Moment hierarchy for the spin-3/2 Heisenberg model on a modulated square lattice, J = (1, 0.6, 0.2)

Spins 3/2 sit on an infinite square lattice with a periodic pattern of couplings. Its 2D cell has eight sites (A1 to A8), and A6(0,−1) is A6 shifted by (0,−1) cells. Each cell's 16 bonds form three symmetry classes:
class 1, J₁ = 1: A1–A2, A3–A4, A5–A7, A6–A8 (making dimers)
class 2, J₂ = 0.6: A1–A6(0,−1), A1–A7, A2–A5(−1,0), A2–A8, A3–A6, A3–A7(0,1), A4–A5, A4–A8(1,0) (making squares)
class 3, J₃ = 0.2: A1–A4, A2–A3, A5–A6(1,−1), A7–A8(1,−1) (making dimers)
H = Σ J Sᵢ·Sⱼ counts each bond once, with ħ = 1. Bound the ground-state energy per site, e.

Bounds and proved ranges are rounded outwards (lower ends down, upper ends up), and a tiny safety margin can shift even round values. Gaps and percentages come from the printed numbers.

Let c₁, c₂, c₃ be the means of ⟨S·S⟩ over each class. Then e = 0.5 c₁ + 0.6 c₂ + 0.1 c₃. Squares give a first bound. Their four-spin terms cancel by S×S = iS, and an unbonded pair is given its extreme S·S.
Let S be A1's spin, and L₁ the spin of A2, L₂ the sum over A6(0,−1), A7 and L₃ the spin of A4. For U = −4.21 S − 1.5 L₁ − 0.85 L₂ − 0.27 L₃ + iS×(L₁ + 0.57 L₂ + 0.18 L₃) and V = 6.32 + S·(L₁ + 0.57 L₂ + 0.18 L₃),
  0 ≤ U†·U + V² = 106.407775 + 29.69 S·L₁ + 17.8673 S·L₂ + 5.9346 S·L₃ + 6L₁² + 6.825 L₁·L₂ + 2.16 L₁·L₃ + 1.940875 L₂² + 1.2285 L₂·L₃ + 0.1944 L₃².
On average S·L₁ = c₁, S·L₂ = 2c₂, S·L₃ = c₃, L₁² = 3.75, L₁·L₂ ≤ 4.5, L₁·L₃ ≤ 2.25, L₂² ≤ 12, L₂·L₃ ≤ 4.5 and L₃² = 3.75, so 29.69 c₁ + 35.7346 c₂ + 5.9346 c₃ ≥ −194.028025.
Multiplying by 0.01679 gives e ≥ −3.25774 + R, with the remainder R = 0.00151 c₁ + 0.00002 c₂ + 0.00036 c₃ (rounded away from zero). Since c₁ ≥ −15/4, c₂ ≥ −15/4 and c₃ ≥ −15/4, R ≥ −0.00709. So e ≥ −3.2649.

Any state bounds e from above. These repeat a unit along the given cell vectors, perhaps with commuting or disjoint gates on top, so that interval arithmetic can evaluate them on the infinite lattice.
optimized unit | repeated by | e ≤
eight unentangled spins | (1,0) (0,1) | −2.7 + 10⁻⁶
eight spins with 16 commuting gates exp(−iθSᶻSᶻ), one a bond, in local axes | (1,0) (0,1) | −2.9927
two 8-site clusters | (1,1) (1,−1) | −2.9628
two 8-site clusters joined by eight 2-site gates | (1,1) (1,−1) | −3.0412

The matrix ⟨P†Q⟩ over any list of operators is positive semidefinite in every state. A ground state averaged over symmetries keeps its energy, so entries can be equated under translations and 8 point operations, and many vanish or coincide by spin symmetries and time reversal. Optimizing over the remaining entries, or moments, is a semidefinite program, whose dual certificate is verified in interval arithmetic. The list is centred on A1, with 1 included, and reach is the sum of an operator's sites' distances from the centre, in bonds. For example, with A1, A2, A7 as sites 0 to 2, the matrix's real part, summed over components, includes
P \ Q | S₀ | S₁ | S₂ | iS₀×S₁ | iS₀×S₂
S₀ | 15/4 | c₁ | c₂ | −c₁ | −c₂
S₁ | c₁ | 15/4 | ⟨S₁·S₂⟩ | c₁ | 0
S₂ | c₂ | ⟨S₁·S₂⟩ | 15/4 | 0 | c₂
iS₀×S₁ | −c₁ | c₁ | 0 | 225/16 − c₁ − ⟨(S₀·S₁)²⟩ | (15/4)⟨S₁·S₂⟩ − Re⟨(S₀·S₁)(S₀·S₂)⟩
iS₀×S₂ | −c₂ | 0 | c₂ | (15/4)⟨S₁·S₂⟩ − Re⟨(S₀·S₁)(S₀·S₂)⟩ | 225/16 − c₂ − ⟨(S₀·S₂)²⟩

rung | operators added (how many) | moments | e ≥ | relative gap to −3.0412 | uncertified c₁, c₂, c₃ | seconds
1 | Sᵢ to reach 1 (5) | 8 | −4.5001 | 48% | −3.75, −3.75, −3.75 | <0.1
2 | Sᵢ to reach 4 (41) | 86 | −4.5001 | 48% | −3.75, −3.75, −3.75 | <0.1
3 | Sᵢ·Sⱼ on bonds to reach 3 (16) | 142 | −4.5001 | 48% | −3.75, −3.75, −3.75 | <0.1
4 | Sᵢ×Sⱼ on bonds to reach 5 (36) | 391 | −3.1269 | 2.8% | −2.85, −2.48, −2.12 | 0.1
5 | rank-2 SᵢSⱼ on bonds to reach 3 (16) | 391 | −3.1269 | 2.8% | −2.85, −2.48, −2.12 | 0.1
6 | products of spins two steps apart to reach 2 (42) | 959 | −3.1044 | 2.1% | −2.83, −2.47, −2.10 | 0.4
7 | three-spin products to reach 2 (24) | 1355 | −3.0994 | 1.9% | −2.83, −2.46, −2.10 | 0.8
8 | Sᵢ to reach 6 (85); Sᵢ·Sⱼ on bonds to reach 5 (36); Sᵢ×Sⱼ on bonds to reach 7 (64); rank-2 SᵢSⱼ on bonds to reach 5 (36); three-spin products to reach 4 (88) | 4342 | −3.0843 | 1.4% | −2.82, −2.45, −2.08 | 29
Rank 2 is the symmetric traceless part of the tensor product, and pairs two steps apart get all three products. Three-spin products live on connected triples, as Sᵢ(Sⱼ·Sₖ) and Sᵢ·(Sⱼ×Sₖ). The levels of a two-arm star require 2c₂ ≥ −6, but rungs 1, 2 and 3 have −7.50, −7.50 and −7.50. Rung 4 has −4.96.

Starting from rung 7's −3.0994, each group of operators is either dropped or extended by one shell, and the extensions' gains were used to choose rung 8:
operators | e ≥ if dropped | next reach (how many) | moments | e ≥ if extended
Sᵢ | −3.1663 | 5 (61) | 1759 | −3.0940
Sᵢ·Sⱼ on bonds | −3.1103 | 5 (36) | 1548 | −3.0985
Sᵢ×Sⱼ on bonds | −3.1485 | 7 (64) | 1873 | −3.0919
rank-2 SᵢSⱼ on bonds | −3.0994 | 5 (36) | 1548 | −3.0994
products of spins two steps apart | −3.1091 | 4 (138) | 2421 | −3.0966
three-spin products | −3.1044 | 3 (72) | 2171 | −3.0948
Dropping Sᵢ costs most, 0.0669 or 115% of that rung's gap. Of the extensions that were run, that of Sᵢ×Sⱼ on bonds gains most, 0.0075 or 13% of that rung's gap.

Rung 8 raises the −3.2649 worked out above to −3.0843, with a separate certificate that isn't printed. So −3.0843 ≤ e ≤ −3.0412, which is 0.3412 to 0.3843 below the unentangled state's −2.7. Quantum Monte Carlo on 800 sites at temperature 1/20 gives an uncertified −3.0612 ± 0.0006, 54% of the way from the lower bound to the upper. Minimizing and maximizing a mean under rung 7 and e ≤ −3.0412 bounds it too.
symmetry-averaged mean | rung 8, uncertified | best trial state | proved range
c₁ | −2.818 | −2.780 | −3.133 to −2.445
c₂ | −2.446 | −2.421 | −2.685 to −2.130
c₃ | −2.077 | −1.985 | −2.555 to −1.494
S·S on A1–A3 (2 steps) | 1.949 | not run | 1.445 to 2.208
S·S on A1–A5 (2 steps) | 2.030 | not run | 1.757 to 2.199
S·S on A1–A6 (3 steps) | −1.936 | not run | −2.350 to −1.427
S·S on A1–A2(1,0) (3 steps) | −1.899 | not run | not run
S·S on A1–A1(1,0) (4 steps) | 1.845 | not run | not run

At other values of the spin S, rung 7 and a state with commuting gates, its repeating unit and angles chosen afresh for each row, give these bounds, beside the rung's uncertified means, all divided by S²:
S | e/S² ≥ | e/S² ≤ | relative gap | c₁ | c₂ | c₃ | S·S on A1–A3
1/2 | −1.8106 | −1.6584 | 9.2% | −2.07 | −1.17 | −0.75 | 0.64
1 | −1.4776 | −1.4015 | 5.4% | −1.42 | −1.13 | −0.88 | 0.81
2 | −1.3303 | −1.2960 | 2.6% | −1.19 | −1.07 | −0.95 | 0.91
5/2 | −1.3028 | −1.2761 | 2.1% | −1.14 | −1.06 | −0.96 | 0.93
3 | −1.2849 | −1.2630 | 1.7% | −1.12 | −1.05 | −0.97 | 0.94